A strict-correlation bound on the ground state of three electrons hopping on 8 sites in a row

A finite lattice model has three spin-polarized electrons, at most one per site. The sites are at A 0, B 1, C 2, D 3, E 4, F 5, G 6, H 7. The softened Coulomb pair energy 180/(r + 1) is rounded to w = 90, 60, 45, 36, 30, 26, 23 at distances r = 1, 2, 3, 4, 5, 6, 7. An attraction −w to F (−130 on the site itself) gives the rounded site energies v = A −30, B −36, C −45, D −60, E −90, F −130, G −90, H −60. With n_i counting the particles on site i, the Hamiltonian is Ĥ = T + Σ v_i n_i + W, where W is the total repulsion and T hops with amplitude −t = −10 along the bonds AB, BC, CD, DE, EF, FG, GH. E₀ is its lowest eigenvalue.

Bounds are rounded outwards (lower ones down, upper ones up). Gaps come from the printed numbers.

The pair energies are
   B  C  D  E  F  G  H
A 90 60 45 36 30 26 23
B    90 60 45 36 30 26
C       90 60 45 36 30
D          90 60 45 36
E             90 60 45
F                90 60
G                   90

Upper bounds. Without hopping, the best configuration (list of occupied sites) is AFH, with repulsion 30 + 23 + 60 = 113 and site energy −220, so E₀ ≤ −107. A trial vector from diagonalizing 56 states gives E₀ ≤ −131.63, with ⟨n⟩ = A 0.37, B 0.45, C 0.16, D 0.03, E 0.13, F 0.87, G 0.43, H 0.57 (rounding makes them total 3.01). Gaps are relative to the 24.63 that hopping gains.

Lower bounds. For any potential u, Ĥ = (T + Σ (v_i + u_i) n_i) + (W − Σ u_i n_i). The first part describes free fermions, and is at least the sum of its lowest filled levels, which are rounded down here. The second is classical, and is at least its minimum over the 56 configurations.
1. Take u = 0. The filled levels sum to −134.63 − 93.13 − 88.78 = −316.54. The classical minimum is 104, at ADH (tied with AEH). So E₀ ≥ −212.54 (gap 329%).
2. Take u = −v, which leaves bare hopping. The filled levels sum to −18.80 − 15.33 − 10.00 = −44.13. The classical minimum is 113 − 220 = −107, at AFH. So E₀ ≥ −151.13 (gap 79%).
3. Take the mean field of the trial occupations, Σ_{j≠i} w_ij ⟨n_j⟩, rounded and shifted: u = (0, 7, 38, 55, 69, 14, 61, 16). The filled levels sum to −118.18 − 48.74 − 41.18 = −208.10. The classical minimum is 156 − 168 = −12, at CEG. So E₀ ≥ −220.10 (gap 359%).
4. Maximize over u, which is Kohn–Sham theory with the strictly correlated functional, and round: u = (0, 10, 23, 44, 56, 80, 56, 22). The filled levels sum to −59.26 − 44.62 − 41.44 = −145.32. The classical minimum is 122 − 112 = 10, at AEG (tied with AFG, BFG, BFH, CFH and DFH). So E₀ ≥ −135.32 (gap 15%).

Before u is rounded, mixtures of the free ground states and of the classical minima share one density, A 0.32, B 0.42, C 0.20, D 0.07, E 0.26, F 0.74, G 0.39, H 0.61 (uncertified; rounding makes them total 3.01). The determinant of the filled levels is itself a trial state, with energy at most −128.3. The gap of 3.69 has two sources: the trial vector lies 1.63 above step 4's sum of levels and 2.06 above its classical minimum. Eight of the vector's likeliest configurations are
configuration | repulsion W | Σu | W − Σu above its minimum | probability
BFH | 36 + 26 + 60 = 122 | 112 | 0 | 0.228
AFH | 30 + 23 + 60 = 113 | 102 | 1 | 0.174
BFG | 36 + 30 + 90 = 156 | 146 | 0 | 0.156
AFG | 30 + 26 + 90 = 146 | 136 | 0 | 0.129
CFH | 45 + 30 + 60 = 135 | 125 | 0 | 0.090
CFG | 45 + 36 + 90 = 171 | 159 | 2 | 0.053
AEG | 36 + 26 + 60 = 122 | 112 | 0 | 0.033
BEG | 45 + 30 + 60 = 135 | 122 | 3 | 0.032

Changing the hopping, with u optimized anew and each gap relative to that hopping's gain:
t | E₀ ≥, with u = 0 | E₀ ≥, best u | E₀ ≤ | gap
2 | −206.3 | −109.528 | −109.258 | 12%
5 | −207.7 | −117.77 | −116.39 | 15%
10 | −212.6 | −135.32 | −131.63 | 15%
20 | −231.2 | −174.41 | −167.85 | 11%
50 | −337.5 | −301.45 | −291.43 | 5.4%
200 | −987.2 | −956.54 | −946.57 | 1.2%